Be³⁺ at 2 bohr from a dielectric, m = 1: a lower bound from the local energy, built term by term

An electron is kept in z > 0 by a hard wall, and is at distance b from a nucleus B of charge 4, fixed on the z axis at z = 2. Its distance from B's mirror image A is a. The medium behind the wall gives each charge an image of −0.5 times that charge. E is the lowest level with angular momentum 1 about the z axis. In atomic units, without the constant Coulomb energy between A and B,
  H = −∇²/2 + V, with V = 2/a − 4/b − 1/(8z).
A large variational calculation gives E ≈ −1.57447 (computed), and the continuum for this symmetry starts at −0.0078125. The task is to prove a lower bound without a basis set.

The configurations are 0 ≤ a − b ≤ 4 ≤ a + b. Let c = (a² + b² − 16)/(2ab), the cosine of the angle between the directions to A and B. Also z = (a² − b²)/8. The lowest state is unique and has no nodes beyond those that its symmetry forces, so it is χ times a function of a and b, where χ = x + iy. As ∇²χ = 0, ∇²(χf) = χΔf, where Δf = ∇²f + 2∇χ·∇f/χ. Then
  |∇a|² = 1, |∇b|² = 1, ∇a·∇b = c, Δa = 4/a, Δb = 4/b.

The local energy of φ = χ exp(−S) is
  W = Hφ/φ = V + ΔS/2 − |∇S|²/2.
For any state ψ of this form, integration by parts gives ⟨ψ|H − W|ψ⟩ = ∫|∇ψ − ψ∇φ/φ|²/2 ≥ 0, so E ≥ inf W (Barta's inequality). Here S must be finite inside the region. It may have cusps, but no kink across a surface, which would add a delta function to W. W is concave in the coefficients of S, so optimizing them is a convex problem with one constraint for each configuration, and only a few constraints are active. Adding a multiple of f to S changes W at the rate Δf/2 − ∇S·∇f. It can raise the best bound by at most its coefficient times the sum of these rates, weighted by the active constraints' Lagrange multipliers. Limits are for ε → 0⁺. Where W diverges, the constraint is that its leading coefficient is not negative, and the rates are those of that coefficient. The rates use the printed coefficients. Multipliers and optimized values are only computed. The multipliers add up to 1, apart from those where W diverges, and negligible ones are left out. “Proved” means that W ≥ the bound, with its denominators cleared, was verified rigorously for all configurations by Bernstein subdivision. Proved bounds are rounded down, and the gaps and their percentages come from the bounds and E as printed.

Start with S = αb + βa + γ ln(a² − b²), for which
  W = 2(β + 1)/a + 2(α − 2)/b − 1/(8z) − 2γa²/(a² − b²)² − 2γb²/(a² − b²)² + 4γabc/(a² − b²)² − (β + 2γa/(a² − b²))²/2 − (α − 2γb/(a² − b²))²/2 − c(α − 2γb/(a² − b²))(β + 2γa/(a² − b²)).
With γ = −0.08, β = −0.08 and α = 2, E ≥ −1.95 is proved, which leaves a gap of 0.38 to the computed E.
At the optimum, the active constraints are:
  (1) a = 1/ε + 2 + 1.175ε, b = 1/ε + 2 − 1.175ε (far away): W → −α²/2 − αβ − β²/2 − 3200γ²/2209 − 3200γ/2209 − 10/47, multiplier 0.63
  (2) a = 2.28, b = 1.72 (between A and B): multiplier 0.37
  (3) a = 4 + ε, b = ε (at B): εW → 2α − 4, multiplier 0.83
Constraint (2) lies on a = 2 + 0.5ℓ, b = 2 − 0.5ℓ for some ℓ, where
  W = −γ(4 + ℓ)²/(32ℓ²) − γ(16 − ℓ²)/(16ℓ²) − γ(4 − ℓ)²/(32ℓ²) − 1/(4ℓ) + 4(β + 1)/(4 + ℓ) + 4(α − 2)/(4 − ℓ) − (0.25γ(4 + ℓ)/ℓ + 0.25γ(4 − ℓ)/ℓ − α + β)²/2.

Each new term comes from a scan of simple ones, with constants sized from the variational wave function. Every candidate in turn is added, with all the coefficients roughly optimized, and one is picked by how much of the gap it closes, with a penalty for a long Δf. The other candidates shown are sampled afterwards, favouring those that gain, but leaving out any that beat it or nearly tie. Pairs of the candidates shown are tried too, though some may be skipped. A pair is kept only if it looks clearly better than those tried that include the term picked and have no tiny coefficient. The search also tries dropping a term that it added earlier, or changing any constant in it. These tries are reported only when they are adopted.

Round 1. About 60 candidates are tried for a term δf, including these:
  f = a²/(10 + a), Δf = 10/(10 + a) − 8a/(10 + a)² + 2a²/(10 + a)³.
  f = (a − b)³, Δf = −12a²/b + 48a + 12b²/a − 48b − 12ac + 12bc.
  f = ln(3 + b), Δf = 4/(b(3 + b)) − 1/(3 + b)².
  f = (a − b)⁶, Δf = 24(a − b)⁵/a − 24(a − b)⁵/b + 60(1 − c)(a − b)⁴.
  f = ab/(a + b), Δf = −4(8ab − a⁴ − a³b − ab³ − b⁴)/(ab(a + b)³).
With all the coefficients optimized again:
  f | rates at (1), (2), (3) | weighted sum | best δ | bound
  a²/(10 + a) | −1.9, 1.1, 0 | −0.79 | −0.33 | −1.76
  (a − b)³ | 0, 11, −96 | −76 | −0.00074 | −1.91
  ln(3 + b) | 0, −0.28, 0.67 | 0.45 | 1.0 | −1.62
  (a − b)⁶ | 0, 7.4, −12000 | −10000 | −0.0000051 | −1.92
  ab/(a + b) | −0.96, −0.041, 2 | 1.0 | 0.88 | −1.73
Keep ln(3 + b), so that S = αb + βa + γ ln(a² − b²) + δ ln(3 + b).
With δ = 1, γ = −0.08, β = 0.003 and α = 1.726, E ≥ −1.624 is proved, which leaves a gap of 0.050.
At the optimum, the active constraints are:
  (1) a = 5.22, b = 1.22 (on the axis): multiplier 0.57
  (2) a = 3.325, b = 0.675 (between A and B): multiplier 0.34
  (3) a = 10.23, b = 10.05: multiplier 0.07
  (4) a = 2.3, b = 1.7 (between A and B): multiplier 0.02
Constraint (1) lies on a = 4 + b, where
  W = 2(α − 2)/b − 2γ(4 + b)²/(16 + 8b)² + 4γb(4 + b)/(16 + 8b)² − 2γb²/(16 + 8b)² − 1/(8(2 + b)) + 2δ/(b(3 + b)) − δ/(2(3 + b)²) + 2(β + 1)/(4 + b) − (α + β + 2γ(4 + b)/(16 + 8b) − 2γb/(16 + 8b) + δ/(3 + b))²/2.

Round 2. About 60 candidates are tried for a term ηf, including these:
  f = ln(5 + b²), Δf = 10/(5 + b²) − 4b²/(5 + b²)².
  f = ln(4.3 − a + b), Δf = −4/(a(4.3 − a + b)) + 4/(b(4.3 − a + b)) + 2(c − 1)/(4.3 − a + b)².
  f = (a − b)²/(10 + (a − b)²), Δf = 20(160 − 98a² + 196ab − 98b² − a⁴ + 4a³b − 6a²b² + 4ab³ − b⁴)/(ab(10 + a² − 2ab + b²)³).
  f = ln(a), Δf = 3/a².
  f = b/a, Δf = 4/(ab) − 2b/a³ − 2c/a².
  f = 1/(5 + a² − b²), Δf = 128/(5 + a² − b²)³.
With all the coefficients optimized again:
  f | rates at (1), (2), (3), (4) | weighted sum | best η | bound
  ln(5 + b²) | −0.030, 0.38, −0.32, −0.41 | 0.082 | 0.087 | −1.620
  ln(4.3 − a + b) | 4.2, −1.8, −0.054, −1.3 | 1.8 | 0.010 | −1.617
  (a − b)²/(10 + (a − b)²) | −0.15, 0.23, 0.023, 0.78 | 0.0099 | 0.30 | −1.621
  ln(a) | −0.32, 0.75, −0.14, 1.2 | 0.087 | 0.35 | −1.603
  b/a | −0.016, 0.22, −0.022, −1.1 | 0.042 | no gain (meaning under about 1% of what is left to gain)
  1/(5 + a² − b²) | 0.019, −0.051, 0.051, −0.16 | −0.0061 | −8.3 | −1.608
Keep ln(a), so that S = αb + βa + γ ln(a² − b²) + δ ln(3 + b) + η ln(a).
With η = 0.35, δ = 1, γ = −0.16, β = −0.048 and α = 1.722, E ≥ −1.603 is proved, which leaves a gap of 0.029.
At the optimum, the active constraints are:
  (1) a = 4.48, b = 0.96: multiplier 0.66
  (2) a = 3.7, b = 3.1: multiplier 0.19
  (3) a = 3.4, b = 0.6 (between A and B): multiplier 0.15

Round 3. About 45 candidates are tried for a term ζf, including these:
  f = (a − b)², Δf = 20 − 8a/b − 8b/a − 4c.
  f = b/a.
  f = ln(5 + a² − b²), Δf = −64/(5 + a² − b²)².
  f = b²/a², Δf = 10/a² − 2b²/a⁴ − 8bc/a³.
  f = ab/(20 + a + b), Δf = 4a/(b(20 + a + b)) + 4b/(a(20 + a + b)) + 2c/(20 + a + b) − 2a(3 + c)/(20 + a + b)² − 2b(3 + c)/(20 + a + b)² + 4ab(1 + c)/(20 + a + b)³.
With all the coefficients optimized again:
  f | rates at (1), (2), (3) | weighted sum | best ζ | bound
  (a − b)² | −4.7, 3.2, 12 | −0.69 | −0.0026 | −1.6019
  b/a | 0.040, −0.37, 0.34 | 0.0071 | no gain
  ln(5 + a² − b²) | −0.31, 0.66, 0.89 | 0.054 | 0.82 | −1.5878
  b²/a² | 0.057, −0.53, 0.24 | −0.027 | −0.047 | −1.6020
  ab/(20 + a + b) | 0.0098, −0.16, 0.19 | 0.0046 | no gain
Keep ln(5 + a² − b²), so that S = αb + βa + γ ln(a² − b²) + δ ln(3 + b) + η ln(a) + ζ ln(5 + a² − b²).
With ζ = 0.8, η = 0.95, δ = 0.35, γ = −0.72, β = −0.226 and α = 1.901, E ≥ −1.5885 is proved, which leaves a gap of 0.014.
At the optimum, the active constraints are:
  (1) a = 4.49, b = 1.27: multiplier 0.8
  (2) a = 3.61, b = 0.39 (between A and B): multiplier 0.13
  (3) a = 3.7, b = 2.7: multiplier 0.06
  (4) a = 2.4, b = 1.6 (between A and B): multiplier 0.01

Round 4. About 35 candidates are tried for a term κf, including these:
  f = ab/(5 + a + b), Δf = 4a/(b(5 + a + b)) + 4b/(a(5 + a + b)) + 2c/(5 + a + b) − 2a(3 + c)/(5 + a + b)² − 2b(3 + c)/(5 + a + b)² + 4ab(1 + c)/(5 + a + b)³.
  f = ln(5 + ab), Δf = 4a/(b(5 + ab)) + 4b/(a(5 + ab)) + 2c/(5 + ab) − a²/(5 + ab)² − b²/(5 + ab)² − 2abc/(5 + ab)².
  f = (a − b)³.
  f = 1/(a + b), Δf = −4/(a(a + b)²) − 4/(b(a + b)²) + 4(1 + c)/(a + b)³.
  f = ln(0.5 + b), Δf = 4/(b(0.5 + b)) − 1/(0.5 + b)².
One more from the sample is left out, because its weighted sum of rates is unreliable.
With all the coefficients optimized again:
  f | rates at (1), (2), (3), (4) | weighted sum | best κ | bound
  ab/(5 + a + b) | −0.19, 1.1, −0.32, 0.020 | −0.028 | −0.24 | −1.5847
  ln(5 + ab) | −0.30, 1.6, −0.33, 0.12 | −0.051 | −0.11 | −1.5841
  (a − b)³ | 5.9, 24, 9.5, 20 | 8.6 | 0.00086 | −1.5817
  1/(a + b) | 0.043, −0.36, 0.036, −0.13 | −0.012 | −0.38 | −1.5846
  ln(0.5 + b) | −0.38, 2.8, −0.48, −0.86 | 0.023 | 0.033 | −1.5873
Keep (a − b)³, so that S = αb + βa + γ ln(a² − b²) + δ ln(3 + b) + η ln(a) + ζ ln(5 + a² − b²) + κ(a − b)³.
With κ = 0.00086, ζ = 0.8, η = 0.8, δ = 0.18, γ = −0.579, β = −0.2903 and α = 1.9826, E ≥ −1.582 is proved, which leaves a gap of 0.0075.

In all, S = 1.9826b − 0.2903a − 0.579 ln(a² − b²) + 0.18 ln(3 + b) + 0.8 ln(a) + 0.8 ln(5 + a² − b²) + 0.00086(a − b)³
gives E ≥ −1.582. The gap is 2.0% of the first one, and 0.48% of the binding energy. Optimized, all the terms give −1.5817, and leaving out one that was added earlier would give:
  without ln(3 + b): −1.5840
  without ln(a): −1.616
  without ln(5 + a² − b²): −1.602